Casimir bounds for a Heisenberg magnet on an infinite decorated chain of five sites per cell

Site i has spin sᵢ and spin vector Sᵢ (ħ = 1). H is the sum of h over all shifts of the site numbers by multiples of 5. Enclose the ground-state energy per cell, e₀, for
  (a) h = 2S₁·S₂ + 2S₁·S₃ − S₁·S₄ + 2S₁·S₅ + 2S₂·S₄ + 2S₃·S₉ + 2S₄·S₅ + 2S₅·S₆ + 2S₅·S₇, with spin 3/2 on sites 1, 4 and 5; 1/2 on sites 2 and 3
  (b) h = 3S₁·S₂ + 5S₁·S₃ + 3S₁·S₄ + S₁·S₅ + 3S₂·S₄ + S₃·S₉ + 3S₄·S₅ + S₅·S₆ + S₅·S₇, with spin 5/2 on sites 1, 2 and 3; 1/2 on sites 4 and 5
  (c) h = S₁·S₂ + S₁·S₃ + 3S₁·S₄ + S₁·S₅ + 3S₂·S₄ + S₃·S₉ + 3S₄·S₅ + 3S₅·S₆ + 3S₅·S₇, with all spins 1/2

Bounds are rounded outwards (lower ones down, upper ones up). Percentages come from the rounded numbers as printed.

(a) Giving each term its own lowest eigenvalue, e₀ ≥ −149/4. Larger blocks can do better, and the addition of angular momenta solves some of them. Translates of a term count as the same term.

If the spins of two groups of sites add up to p ≥ q, the scalar product of their spin vectors is at least −q(p + 1). Allowing stars (a site with some of its neighbours), write h as the sum of the left sides in
  −S₁·S₄ ≥ −9/4
  2S₂·(S₁ + S₄) ≥ −2·(1/2)·4 = −4
  2S₃·(S₁ + S₉) ≥ −4
  2S₅·(S₁ + S₄ + S₆ + S₇) ≥ −2·(3/2)·6 = −18
So e₀ ≥ −113/4 = −28.25. Allowing fully connected groups gains nothing. Allowing bipartite blocks (two groups with every bond between them) gains nothing.

For an upper bound, take the state, repeated every five sites, with
  S₁ + S₄ (spin 3) and S₂ + S₅ (spin 2) coupled to spin 1 down, with scalar product −8 and ⟨S₁ᶻ⟩ = ⟨S₄ᶻ⟩ = −1, ⟨S₂ᶻ⟩ = 1/4, ⟨S₅ᶻ⟩ = 3/4
  S₃ᶻ = 1/2
In a group of sites at its largest spin p, Sᵢ acts as sᵢ/p times the group's spin, and an inner bond gives sᵢsⱼ. The moments follow from a rule: if spins p and q are coupled to total spin S with Sᶻ = S, the first has the mean z component [S(S+1) + p(p+1) − q(q+1)]/(2S + 2). A bond between separate factors of the state gives ⟨Sᵢᶻ⟩⟨Sⱼᶻ⟩. This gives ⟨h⟩ = 2·(−1) + 2·(−1)·(1/2) − 9/4 + 2·(−3) + 2·(−1) + 2·(1/2)·(−1) + 2·(−3) + 2·(3/4)·(−1) + 2·(3/4)·(1/4) = −171/8 = −21.375.

Hence −28.25 ≤ e₀ ≤ −21.375, a gap of 32% of the trial energy's depth below the spectrum's mean (at 0).

(b) Term by term, e₀ ≥ −359/4.

Allowing stars, write h as the sum of the left sides in
  2S₁·S₃ ≥ −2·(5/2)·(7/2) = −35/2
  2S₁·(S₂ + S₃) ≥ −2·(5/2)·6 = −30
  S₆·(S₅ + S₇ + S₈ + S₉ + S₁₀) ≥ −(5/2)·(15/2) = −75/4
  (1/2)S₇·(S₅ + S₉) ≥ −(1/2)·1·(7/2) = −7/4
  (1/2)S₄·(S₂ + S₅) ≥ −(1/2)·(1/2)·4 = −1
  S₄·(S₁ + S₂ + S₅) ≥ −(1/2)·(13/2) = −13/4
  S₉·(S₃ + S₆ + S₇ + S₁₀) ≥ −(1/2)·9 = −9/2
  (1/2)S₅·(S₄ + S₇) ≥ −1
The shared terms add up: 2 + 2 + 1 = 5 for S₁·S₃; 2 + 1 = 3 for S₁·S₂; 1 + 1 + 1 = 3 for S₁·S₄; 1/2 + 1/2 = 1 for S₅·S₇; 1/2 + 1/2 + 1 + 1 = 3 for S₂·S₄; 1/2 + 1 + 1 + 1/2 = 3 for S₄·S₅. So e₀ ≥ −311/4 = −77.75.

Over all pairs of a group with total spin S, Σ Sᵢ·Sⱼ = [S(S+1) − Σ sᵢ(sᵢ+1)]/2. Allowing fully connected groups, write h as the sum of the left sides in
  3S₁·S₃ ≥ −3·(5/2)·(7/2) = −105/4
  S₁·(S₂ + S₃) ≥ −(5/2)·6 = −15
  S₆·(S₅ + S₇ + S₈ + S₉ + S₁₀) ≥ −75/4
  S₄·(S₂ + S₅) ≥ −(1/2)·4 = −2
  S₉·(S₃ + S₆ + S₇ + S₁₀) ≥ −9/2
  S₅·(S₄ + S₇) ≥ −2
  S₁·S₂ + S₁·S₄ + S₂·S₄ ≥ (3/4 − 2·(35/4) − 3/4)/2 = −35/4
Here 3 + 1 + 1 = 5 for S₁·S₃; 1 + 1 + 1 = 3 for S₁·S₂, S₁·S₄, S₂·S₄, S₄·S₅. So e₀ ≥ −309/4 = −77.25. Allowing bipartite blocks gains nothing.

For an upper bound, take the state, repeated every five sites, with
  S₂ + S₃ (spin 5) and S₁ coupled to spin 5/2 up, with scalar product −15 and ⟨S₁ᶻ⟩ = −25/14, ⟨S₂ᶻ⟩ = ⟨S₃ᶻ⟩ = 15/7
  S₄ᶻ = −1/2, S₅ᶻ = 1/2
This gives ⟨h⟩ = 3·(−15/2) + 5·(−15/2) + 3·(−25/14)·(−1/2) + (−25/14)·(1/2) + 3·(15/7)·(−1/2) + (15/7)·(−1/2) + 3·(−1/2)·(1/2) + (1/2)·(−25/14) + (1/2)·(15/7) = −883/14 ≤ −63.0714.

Hence −77.25 ≤ e₀ ≤ −63.0714, a gap of 22% of the trial energy's depth below the spectrum's mean (at 0).

(c) Term by term, e₀ ≥ −57/4.

Allowing stars, write h as the sum of the left sides in
  S₆·(S₅ + S₇ + S₈ + S₉ + S₁₀) ≥ −(1/2)·(7/2) = −7/4
  S₇·(S₅ + S₉) ≥ −(1/2)·2 = −1
  S₄·(S₁ + S₂ + S₅) ≥ −(1/2)·(5/2) = −5/4
  S₉·(S₃ + S₆ + S₇ + S₁₀) ≥ −(1/2)·3 = −3/2
  S₅·(S₆ + S₇) ≥ −1
  S₅·(S₄ + S₆ + S₇) ≥ −5/4
Here 1 + 1 + 1 = 3 for S₅·S₆, S₁·S₄, S₅·S₇, S₂·S₄, S₄·S₅. So e₀ ≥ −31/4 = −7.75.

Allowing fully connected groups, write h as the sum of the left sides in
  S₆·(S₅ + S₈ + S₉) ≥ −5/4
  S₇·(S₅ + S₉) ≥ −1
  S₄·(S₁ + S₂ + S₅) ≥ −5/4
  S₉·(S₃ + S₆ + S₇ + S₁₀) ≥ −3/2
  S₅·(S₁ + S₄ + S₆ + S₇) ≥ −3/2
  S₅·S₆ + S₅·S₇ + S₆·S₇ ≥ (3/4 − 3·(3/4))/2 = −3/4
Here 1 + 1 + 1 = 3 for S₅·S₆, S₁·S₄, S₅·S₇, S₂·S₄, S₄·S₅. So e₀ ≥ −29/4 = −7.25. Allowing bipartite blocks gains nothing.

For an upper bound, take the state, repeated every five sites, with
  S₆ + S₇ (spin 1) and S₅ + S₉ (spin 1) coupled to spin 0, with scalar product −2
  S₃ᶻ = 1/2
This gives ⟨h⟩ = 1/4 + 3·(−1/2) + 3·(−1/2) + 3·(−1/2) + 3·(−1/2) = −23/4 = −5.75.

Hence −7.25 ≤ e₀ ≤ −5.75, a gap of 26% of the trial energy's depth below the spectrum's mean (at 0).